Coupled CH₃ and CD₃ tops in isopropylphosphine

In isopropylphosphine (SMILES CC(C)P), with the dihedral H–C–P–(lone pair) near 60°, top 1 is a CH₃ on C and top 2 a CD₃ on C. Let φᵢ be top i's angle from the potential's minimum, right-handed about the bond that points out to it. With pᵢ = −i∂/∂φᵢ, yᵢ = 1 − cos 3φᵢ and sᵢ = sin 3φᵢ, the model on the torus is, in cm⁻¹,

H = 5.42p₁² + 2.81p₂² − 0.08p₁p₂ + 608y₁ + 674y₂ + 54y₁y₂ − 75s₁s₂.

The potential was fitted to MP2/def2-TZVP energies of relaxed structures (rms error 8 cm⁻¹), and the kinetic terms come from the moments of inertia; the rounded numbers define H. Each pᵢ is conserved modulo 3. Let E(σ₁,σ₂) be the lowest level with pᵢ ≡ σᵢ, and bound E(0,0), E(1,0), E(0,1), E(1,1) and E(1,−1) well enough to order them. All claims are about this model, not about experiment.

Bounds, including derived ones and the separated tops' levels, are rounded outwards (lower ones down, upper ones up), unless marked ≈. The percentage comes from the printed numbers.

First separate the tops, using −0.08p₁p₂ ≥ −0.04(p₁² + p₂²), 54y₁y₂ ≥ 0 and −75s₁s₂ ≥ −37.5(s₁² + s₂²). Then H ≥ h₁ + h₂, with h₁ = 5.38p₁² + 608y₁ − 37.5s₁² and h₂ = 2.77p₂² + 674y₂ − 37.5s₂². Plane waves with a bounded tail give their two lowest levels from below: h₁ has 111.665 and 330.671 for σ = 0, and 111.665 and 330.671 for σ = ±1; h₂ has 85.377 and 253.92 for σ = 0, and 85.377 and 253.92 for σ = ±1. The sum of the two tops' lowest levels bounds a sector's lowest level. The smaller sum with one top excited, β, bounds its next level.

In every sector the separable bound is 197.042, and β = 365.585.

Against the upper bound E(0,0) ≤ 209.487683 found below, this is 12.4 too low (5.9% of E(0,0), in 500 ms), whereas the product state closest to the last Ritz vector below gives E(0,0) ≤ 209.73, 0.24 higher. Switching on one coupling at a time (uncertified), −0.08p₁p₂ moves the level by −0.0026 and leaves a slack of 1.1; 54y₁y₂ moves the level by 0.37 and leaves a slack of 0.37; −75s₁s₂ moves the level by −0.29 and leaves a slack of 11.

In waves with pᵢ = σᵢ + 3kᵢ, the diagonal is the kinetic energy plus 1336, and the elements for a step in (p₁, p₂) are −331 for ±(3, 0), −364 for ±(0, 3), 32.25 for ±(3, 3) and −5.25 for ±(3, −3). Keep |kᵢ| ≤ M. The Ritz vector's mean and variance, evaluated exactly, go into Temple's inequality with β. In the table it first beats the separable bound at M = 4, where it is 210.149 − 699.87/(365.585 − 210.149) ≈ 205.65 for E(0,0). Differences between sectors are taken before the levels' bounds are rounded.

M | E(0,0) | E(1,0) − E(0,0) | E(0,1) − E(0,0) | E(1,1) − E(1,−1) | time
1 | no bound | no bound | no bound | no bound | 10 ms
2 | [33, 251] | [−225, 219] | [−221, 219] | [−233, 233] | 10 ms
3 | [182, 216] | [−36, 35] | [−36, 35] | [−39, 39] | 30 ms
4 | [205.6, 210.2] | [−4.8, 4.6] | [−5.2, 4.7] | [−6, 6] | 50 ms
5 | [209.13, 209.54] | [−0.42, 0.41] | [−0.52, 0.43] | [−0.6, 0.6] | 80 ms
6 | [209.466, 209.490] | [−0.024, 0.023] | [−0.034, 0.025] | [−0.036, 0.036] | 100 ms
7 | [209.48689, 209.48775] | [−0.0009, 0.0009] | [−0.0015, 0.0010] | [−0.0015, 0.0015] | 200 ms
8 | [209.487662, 209.487684] | [−1.7×10⁻⁵, 2.7×10⁻⁵] | [−4.0×10⁻⁵, 2.3×10⁻⁵] | [−4.1×10⁻⁵, 4.1×10⁻⁵] | 200 ms
9 | [209.487681, 209.487683] | [4.70×10⁻⁶, 5.44×10⁻⁶] | [−8×10⁻⁷, 4×10⁻⁷] | [−8×10⁻⁷, 8×10⁻⁷] | 300 ms
10 | [209.487682, 209.487683] | [5.0645×10⁻⁶, 5.0735×10⁻⁶] | [−10×10⁻⁹, 6×10⁻⁹] | [−1.1×10⁻⁸, 1.1×10⁻⁸] | 400 ms
11 | [209.487682, 209.487683] | [5.0689×10⁻⁶, 5.0691×10⁻⁶] | [3.4×10⁻¹⁰, 4.9×10⁻¹⁰] | [−1.1×10⁻¹⁰, 1.1×10⁻¹⁰] | 500 ms
12 | [209.487682, 209.487683] | [5.0690×10⁻⁶, 5.0691×10⁻⁶] | [4.4485×10⁻¹⁰, 4.4584×10⁻¹⁰] | [−8×10⁻¹³, 8×10⁻¹³] | 600 ms
13 | [209.487682, 209.487683] | [5.0690×10⁻⁶, 5.0691×10⁻⁶] | [4.4556×10⁻¹⁰, 4.4557×10⁻¹⁰] | [−3.9×10⁻¹⁵, 3.9×10⁻¹⁵] | 800 ms

The sign of E(1,0) − E(0,0) is fixed at M = 9, the sign of E(0,1) − E(0,0) is fixed at M = 11 and the sign of E(1,1) − E(1,−1) stays open. The splitting E(1,0) − E(0,0) is 151.96 to 151.97 kHz. For independent tops the splittings would add; here the mean of E(1,±1) departs from that by an amount in [−6×10⁻¹⁵, 6×10⁻¹⁵].

Gaps and ratios use the printed bounds unless stated. Intermediate decimals and uncertified values are each rounded from full precision. The conclusions use the row M = 13.